Which solvable potential comes closest to an attractive power law?

In the continuum in three dimensions, H = −∇² + V(r) (ħ = 1, mass ½), with V(r) = −1/r^(3/2). With n radial nodes, bound the levels (n = 0, ℓ = 1), (n = 1, ℓ = 0), (n = 0, ℓ = 2) and (n = 1, ℓ = 1) by pointwise comparison with solvable potentials. Errors, in brackets, are relative to the binding energy.

Bounds are rounded outwards (lower ones down, upper ones up). Errors and the gap come from the printed numbers.

Let U be V plus the centrifugal term. If U − W ≥ c everywhere, min–max puts each level above c plus W's level, and U − W ≤ c puts it below. Each c is proved in interval arithmetic, for rounded parameters. Only some of the forms tried are listed. On each side the last is the best, leaving aside any that barely improves on a simpler one. Errors are measured from the middle of the node count's interval.

For n = 0, ℓ = 1, U = −1/r^(3/2) + 2/r², and a validated node count gives −0.002654 < E < −0.002653.
- The Kratzer form, W = s(s − 1)/r² − b/r, has the level −b²/(2n + 2s)². With s = 1.21 and b = 0.143: W = 0.2541/r² − 0.143/r and U − W ≥ −0.000016, tightest at r ≈ 12 and ∞. Adding −(0.143/2.42)² ≈ −0.003492 gives E ≥ −0.00351 (32%).
- The Eckart form, W = s(s − 1)α²/sinh²(αr) − bα coth(αr), has the level −b²/(2n + 2s)² − α²(n + s)² if b > 2α(n + s)². With α = 0.027, s = 1.54 and b = 0.244: W = 0.0006062364/sinh²(0.027r) − 0.006588 coth(0.027r) and U − W ≥ 0.005225, tightest at r ≈ 8.6 and 33. Adding −(0.244/3.08)² − 0.04158² ≈ −0.008005 gives E ≥ −0.00278 (4.8%).
- Coulomb, with s = 2 and b = 0.282: W = 2/r² − 0.282/r and U − W ≤ 0.003323, tightest at r ≈ 28. Adding −(0.282/4)² ≈ −0.004970 gives E ≤ −0.00164 (38%).
- Eckart, with α = 0.02, s = 2 and b = 0.333: W = 0.0008/sinh²(0.02r) − 0.00666 coth(0.02r) and U − W ≤ 0.006676, tightest at r ≈ 23 and ∞. Adding −(0.333/4)² − 0.04² ≈ −0.008531 gives E ≤ −0.00185 (30%).
- From above, the search found no gain from moving s away from 2 in the Coulomb form.
The gap is 35%. This is how far the two best curves lie from U:
r | 7.7 | 15 | 28 | 47 | 72
probability inside r | 2% | 14% | 50% | 85% | 98%
Eckart, below | 0.00002 | 0.00010 | 0.00001 | 0.00007 | 0.00034
Eckart, above | 0.00962 | 0.00077 | 0.00006 | 0.00050 | 0.00068

For n = 1, ℓ = 0, U = −1/r^(3/2), and a validated node count gives −0.01116 < E < −0.01115.
- Eckart, with α = 0.18, s = 0.68 and b = 1.19: W = −0.00705024/sinh²(0.18r) − 0.2142 coth(0.18r) and U − W ≥ 0.19542, tightest at r ≈ 10. Adding −(1.19/3.36)² − 0.3024² ≈ −0.21688 gives E ≥ −0.0215 (93%).
- Coulomb, with s = 1 and b = 0.281: W = −0.281/r and U − W ≤ 0.00329, tightest at r ≈ 28. Adding −(0.281/4)² ≈ −0.00494 gives E ≤ −0.0016 (86%).

For n = 0, ℓ = 2, U = −1/r^(3/2) + 6/r², and a validated node count gives −0.00019705 < E < −0.00019704.
- Eckart, with α = 0.0045, s = 2.3 and b = 0.0959: W = 0.0000605475/sinh²(0.0045r) − 0.00043155 coth(0.0045r) and U − W ≥ 0.00034109, tightest at r ≈ 63 and 180. Adding −(0.0959/4.6)² − 0.01035² ≈ −0.00054175 gives E ≥ −0.0002007 (1.9%).
- Coulomb, with s = 3 and b = 0.125: W = 6/r² − 0.125/r and U − W ≤ 0.0002894, tightest at r ≈ 140. Adding −(0.125/6)² ≈ −0.0004340 gives E ≤ −0.000144 (27%).

For n = 1, ℓ = 1, U = −1/r^(3/2) + 2/r², and a validated node count gives −0.0004350 < E < −0.0004349.
- Eckart, with α = 0.011, s = 1.38 and b = 0.185: W = 0.0000634524/sinh²(0.011r) − 0.002035 coth(0.011r) and U − W ≥ 0.0017035, tightest at r ≈ 11 and 110. Adding −(0.185/4.76)² − 0.02618² ≈ −0.0021959 gives E ≥ −0.000493 (13%).
- Coulomb, with s = 2 and b = 0.125: W = 2/r² − 0.125/r and U − W ≤ 0.0002894, tightest at r ≈ 140. Adding −(0.125/6)² ≈ −0.0004340 gives E ≤ −0.000144 (67%).

By these comparisons, the step from (n = 1, ℓ = 0) up to (n = 0, ℓ = 1) is between −0.002 and 0.020, which leaves their order open.